A lower bound worked in full for CH₃PH with C–H2 at 2.2 Å, (3e, 3o)

The model geometry is Cs, with these bond lengths in Å: C–P 1.86; C–H1, C–H3 1.10; C–H2 1.10; P–H4 1.43. Angles: H2–C–P 110°, H1–C–P 111°, H4–P–C 95°. Dihedrals: H1–C–P–H4 60°, H2–C–P–H4 180°. From there C–H2 is set to 2.2 Å, the pieces moving rigidly. H is the Coulomb Hamiltonian of 3 electrons in the 3 natural orbitals of a ²A″ CASSCF/cc-pVDZ solution, with 11 inner orbitals (9 a′, 2 a″) kept full.

Orbitals (Cs labels; main atomic weights):
1 (a′): σ(C–H2); H2 1s 51%, C 2p 42%
2 (a″): P 3p
3 (a′): σ*(C–H2); H2 1s 48%, C 2p 43%

With E_pq = Σ_σ a†_pσ a_qσ, and leaving out the constant energy of the nuclei and inner orbitals, H = Σ h_pq E_pq + ½ Σ (pq|rs)(E_pq E_rs − δ_qr E_ps). The integrals below, rounded to whole millihartrees (mEh), define this finite model, whose lower bounds say nothing about the continuum. Those not related to them by permutation symmetry are zero.
h₁₁ = −995, h₂₂ = −739, h₃₃ = −845, h₁₃ = −16
(11|11) = 436, (22|22) = 412, (33|33) = 468, (11|22) = 194, (11|33) = 443, (22|33) = 199
(12|12) = 1, (13|13) = 174, (23|23) = 1
(11|13) = −22, (12|23) = 1, (13|22) = 44, (13|33) = −13

Enclose its lowest doublet energy E by a trial state and a certificate short enough to check.

Energy bounds are rounded outwards (lower ones down, upper ones up), and floors on eigenvalues and the certificate's constant are rounded down. Gaps come from the printed energies.

The determinant Φ with occupations |210⟩ has E₀ = 2h₁₁ + h₂₂ + (11|11) + 2(11|22) − (12|12) = −1906. These orthogonal functions have its spin:
E₃₁²Φ/2, with coupling to Φ (13|13) = 174, lies −2h₁₁ + 2h₃₃ − (11|11) + (33|33) − 2(11|22) + 2(22|33) + (12|12) − (23|23) = 342 above it
On Φ and these, H − E₀ has the lower triangle [0; 174, 342]. The coefficients 1, −0.42 give E ≤ −1906 − 85.8312/1.1764 ≤ −1978.96. Full CI, which is numerically exact, gives E ≤ −1979.003, so the correlation energy E₀ − E is 73.003 mEh.

On 3 electrons, H is a sum over pairs of K = (h + h′)/2 + v, where h and h′ act on the pair's two electrons and v is their repulsion. A doublet has on average 1.5 singlet and 1.5 triplet pairs. Each costs at least K's lowest eigenvalue for its spin (the D condition). The normalized pair 11 has 2×(−995)/2 + 436 = −559.0, and 12 has (−995 − 739)/2 + 194 ± 1. Here are K's blocks, as rounded lower triangles, each with a floor on its eigenvalues that was proved by exact elimination.
Singlet 11, 13, 22, 33: [−559.0; −42.4, −303.0; 1.0, 1.4, −327.0; 174.0, −29.7, 1.0, −377.0] ≥ −665.6
Singlet 12, 23: [−672.0; 37.0, −592.0] ≥ −686.5
Triplet 12, 23: [−674.0; −35.0, −594.0] ≥ −687.2
Triplet 13: −651.0
So E ≥ −1.5×686.5 − 1.5×687.2 ≥ −2060.6, a gap of 112% of the correlation energy.

Holes give the Q condition. The full shell has the Fock elements F₁₁ = −995 + 436 + 2×194 − 1 + 2×443 − 174 = 540, F₂₂ = −739 + 412 + 2×194 − 1 + 2×199 − 1 = 457, F₃₃ = −845 + 468 + 2×443 − 174 + 2×199 − 1 = 732 and F₁₃ = 36, and the energy tr(h + F) = −850. Its 3 holes have −F for h and the same repulsion, and form 1.5 singlet and 1.5 triplet pairs.
Singlet 11, 13, 22, 33: [−104.0; −56.6, −19.0; 1.0, 1.4, −45.0; 174.0, −43.8, 1.0, −264.0] ≥ −375.7
Singlet 12, 23: [−303.5; 27.0, −394.5] ≥ −402.0
Triplet 12, 23: [−305.5; −25.0, −396.5] ≥ −403.0
Triplet 13: −367.0
So E ≥ −850 − 1.5×402.0 − 1.5×403.0 = −2057.5, a gap of 108%.

Subtracting squares first does better. Let γ_pq = ⟨E_pq⟩ and Γ_pq,rs = Σ_στ ⟨a†_pσ a†_qτ a_sτ a_rσ⟩ = Γ_qp,sr = Γ_rs,pq in a real state, so that ⟨H⟩ = Σ h_pq γ_pq + ½ Σ (pr|qs) Γ_pq,rs. ‖B‖² is ⟨B†B⟩ summed over any spin components, and P†_pq = a†_p↑a†_q↓ + a†_q↑a†_p↓ (one term if p = q).
s₁ = ‖P†₁₁ + 0.42P†₃₃ − 0.29P†₁₃‖² = 1.3446 − 1.0841γ₁₁ − 0.2605γ₃₃ + 0.8236γ₁₃ + 0.5Γ₁₁,₁₁ + 0.0841Γ₁₃,₁₃ + 0.0841Γ₁₃,₃₁ + 0.0882Γ₃₃,₃₃ − 0.58Γ₁₁,₁₃ + 0.42Γ₁₁,₃₃ − 0.2436Γ₁₃,₃₃
s₂ = ‖P†₁₃ + 0.25P†₁₁ + 0.11P†₃₃‖² = 2.0746 − 1.0625γ₁₁ − 1.0121γ₃₃ − 0.72γ₁₃ + 0.03125Γ₁₁,₁₁ + Γ₁₃,₁₃ + Γ₁₃,₃₁ + 0.00605Γ₃₃,₃₃ + 0.5Γ₁₁,₁₃ + 0.0275Γ₁₁,₃₃ + 0.22Γ₁₃,₃₃

In ⟨H⟩ − 192.4s₁ − 25.5s₂, these coefficients change:
constant: −1.3446×192.4 − 2.0746×25.5 ≥ −311.61
γ₁₁: −995 + 1.0841×192.4 + 1.0625×25.5 ≈ −759.33
γ₃₃: −845 + 0.2605×192.4 + 1.0121×25.5 ≈ −769.07
γ₁₃: −32 − 0.8236×192.4 + 0.72×25.5 ≈ −172.1
Γ₁₁,₁₁: 218 − 0.5×192.4 − 0.03125×25.5 ≈ 121
Γ₁₃,₁₃: 443 − 0.0841×192.4 − 25.5 ≈ 401.32
Γ₁₃,₃₁: 174 − 0.0841×192.4 − 25.5 ≈ 132.32
Γ₃₃,₃₃: 234 − 0.0882×192.4 − 0.00605×25.5 ≈ 216.88
Γ₁₁,₁₃: −44 + 0.58×192.4 − 0.5×25.5 ≈ 54.84
Γ₁₁,₃₃: 174 − 0.42×192.4 − 0.0275×25.5 ≈ 92.49
Γ₁₃,₃₃: −26 + 0.2436×192.4 − 0.22×25.5 ≈ 15.26
Sharing each, unrounded, among its equal moments gives new integrals, and a new K.
Singlet 11, 13, 22, 33: [−517.32; −22.07, −230.56; 1.00, 1.41, −327.00; 92.49, −50.06, 1.00, −335.32] ≥ −556.08
Singlet 12, 23: [−554.16; 1.97, −554.04] ≥ −556.08
Triplet 12, 23: [−556.16; 0.03, −556.04] ≥ −556.17
Triplet 13: at least −495.20
So E ≥ −311.61 − 1.5×556.08 − 1.5×556.17 ≥ −1979.99, a gap of 1.4%, and with the short trial state −1979.99 ≤ E ≤ −1978.96.

What each square buys, with the weights optimized afresh each time:
square | E ≥ with those up to it | E ≥ with all but it
s₁ | −1987.5 | −2060.5
s₂ | −1980.0 | −1987.5

A semidefinite program over all squares of aa, a†a† and a†a (DQG) certifies −1979.046 (a gap of 0.059%, in 0.02 s). Adding T1 and T2′, the sums of two squares of cubic operators whose three-electron terms cancel, gives −1979.004 (exact but for rounding).